Extended Bose–Hubbard model on the face-centred cubic lattice at fixed chemical potential: moment bootstrap

Each site of the infinite face-centred cubic lattice holds any number of bosons, n = b†b. A site has 12 neighbours.
H = −Σ_⟨ij⟩ (b_i†b_j + h.c.) + (2/3) Σ_⟨ij⟩ n_i n_j + 6 Σ n_i(n_i − 1) − 17 Σ n_i.
Bound e, the lowest energy per site over all particle numbers.

Bounds and proved ranges are rounded outwards (lower ends down, upper ends up). Gaps come from the rounded bounds.

For a first lower bound, dropping (b_i − b_j)†(b_i − b_j) ≥ 0 and n_i n_j ≥ 0 from every bond leaves 6n(n − 1) − 29n on each site. For n = 0, 1, 2, … this convex function starts 0, −29, −46, −51, −44, −25, so e ≥ −51.

Trial states give the upper bounds −24.05 from a mean-field product with ⟨n⟩ = 1.61 and |⟨b⟩| = 1.21; −24.11 from a product of clusters of 4 sites.

The bootstrap works with the moments of a large periodic lattice's ground state, which stays a ground state when averaged over the space group, complex conjugation and the global phase. Let 1 be a neighbour of site 0, and average over the choices. Then
e = −17⟨n⟩ + 6⟨b†²b²⟩ − 12⟨b₀†b₁⟩ + 4⟨n₀n₁⟩.
Minimizing this under constraints that the ground state obeys gives a lower bound. For any operators O, the matrix ⟨O†O′⟩ is positive (positivity), and ⟨[H, O]⟩ = 0 (stationarity). As no O can lower the energy, the matrix G(O, O′) = ½⟨O†[H, O′] + O′†[H, O]⟩ is positive too (stability). For example,
G(b, b) = 17⟨n⟩ − 12⟨b†²b²⟩ + 12⟨b₀†b₁⟩ − 8⟨n₀n₁⟩
G(b†, b†) = −17 + 15⟨n⟩ + 12⟨b†²b²⟩ − 12⟨b₀†b₁⟩ + 8⟨n₀n₁⟩
G(n, n) = 12⟨b₀†b₁⟩
G(b², b²) = 22⟨b†²b²⟩ − 24⟨b†³b³⟩ + 24⟨b₀†²b₀b₁⟩ − 16⟨b₀†²b₁†b₀²b₁⟩
G(b†b², b†b²) = 5⟨b†²b²⟩ − 19⟨b†³b³⟩ − 12⟨b†⁴b⁴⟩ + 24⟨b₀†²b₀b₁⟩ − 8⟨b₀†²b₁†b₀²b₁⟩ + 12⟨b₀†³b₀²b₁⟩ − 8⟨b₀†³b₁†b₀³b₁⟩
G(b†², b†²) = −44 + 88⟨n⟩ + 122⟨b†²b²⟩ + 24⟨b†³b³⟩ − 48⟨b₀†b₁⟩ + 64⟨n₀n₁⟩ − 24⟨b₀†²b₀b₁⟩ + 16⟨b₀†²b₁†b₀²b₁⟩
G(b, b†b²) = 5⟨b†²b²⟩ − 12⟨b†³b³⟩ + 12⟨b₀†²b₀b₁⟩ − 8⟨b₀†²b₁†b₀²b₁⟩

The first rung is positivity for the operators 1, b₀², b₀³, and b, b† and n on site 0 and its 12 neighbours. Later rungs add stationarity and stability, which grow with the moments in use, and these groups of operators with their adjoints (not counting any that the first rung has):
hops (24 operators): b_i†b_j, n_j on bonds at site 0
cubics (122 operators): b_i, n_i b_i, n_i b_j, b_i†b_j² on the hops' bonds
pairs (49 operators): b_i², b_i b_j there
quartics (73 operators): b_i†²b_i², b_i†²b_i b_j, n_i n_j there
integers: ⟨O†(n₀ − m)(n₀ − m − 1)O′⟩ is positive, for m = 0…3 and O of degree 2 or less
Each dual certificate is checked in interval arithmetic. Its residual is controlled by a priori bounds ⟨b†ᵏbᵏ⟩ ≤ 3.5, 8.3, 18, 32, … for k = 1, 2, …, which follow from G(bᵏ, bᵏ) ≥ 0.

Each row keeps the earlier constraints. Where there was a choice, the first column shows the gap that each candidate would leave, and the best was taken. Gaps to −24.11 are relative to the size of the best trial state's hopping energy, which is 17.6.
gap if added | added | moments | largest matrix | e ≥ | gap | seconds (other candidates excluded)
– | first rung | 11 | 14 | −30.63 | 37% | 0.02
– | stationarity and stability | 38 | 14 | −30.63 | 37% | 0.03
hops 6.5%, cubics 11%, pairs 37%, quartics 35%, integers 34% | hops | 176 | 38 | −25.25 | 6.5% | 0.2
cubics 4.2%, pairs 4.5%, quartics 3.6%, integers 6.4% | quartics | 429 | 111 | −24.74 | 3.6% | 1
cubics 3.2%, pairs 3.6%, integers 3.5% | cubics | 1442 | 111 | −24.68 | 3.2% | 22
pairs 3.2%, integers 3.2% | pairs | 1444 | 111 | −24.68 | 3.2% | 31
– | integers | 1444 | 111 | −24.67 | 3.2% | 25
The last rung has 31 stationarity equations. Its gap is 4.6% without stability, 4.5% without hops, 3.5% without cubics, 3.5% without quartics and still 3.2% without any one of pairs, integers or stationarity.

Some optimal moments of the first and last rungs follow. They are uncertified, and quantities at an optimum use their unrounded values. Extremizing a moment on the last rung, with the energy held below the best trial state's, proves a range for it. A dash marks a first-rung moment that isn't in e, or a range that wasn't calculated.
moment | first rung | last rung | proved range
⟨n⟩ | 1.75 | 1.62 | 1.54 to 1.67
⟨b†²b²⟩ | 1.31 | 1.77 | 1.54 to 1.88
⟨b₀†b₁⟩ | 1.75 | 1.50 | 1.36 to 1.54
⟨n₀n₁⟩ | 3.063 | 2.568 | –
⟨b†³b³⟩ | – | 1.243 | –
At the last optimum, G(b, b†b²)² ≤ G(b, b) G(b†b², b†b²) reads 3.76² ≤ 3.79 × 10.6. The density is strictly between 1 and 2, which excludes a Mott insulator of integer filling. In all, −24.67 ≤ e ≤ −24.11. Fitted to the last rung's moments, the operator A ≈ b₀ + 0.43n₀b₀ − 0.11 Σ_j b_j + 0.0071n₀ Σ_j b_j − 0.024 Σ_j n_j b_j has ⟨A†A⟩ = 0.00074 before rounding, against 1.6 for its first term alone, so its square is a nearly tight constraint.

With stationarity, stability, hops, quartics and cubics added, at other chemical potentials:
coefficient of Σ n | e ≥ | trial state's e | ⟨n⟩
−11 | −15.89 | −15.39 | 1.22 to 1.36
−14 | −20.05 | −19.51 | 1.38 to 1.51
−20 | −29.76 | −29.16 | 1.69 to 1.82
−23 | −35.31 | −34.69 | 1.85 to 1.97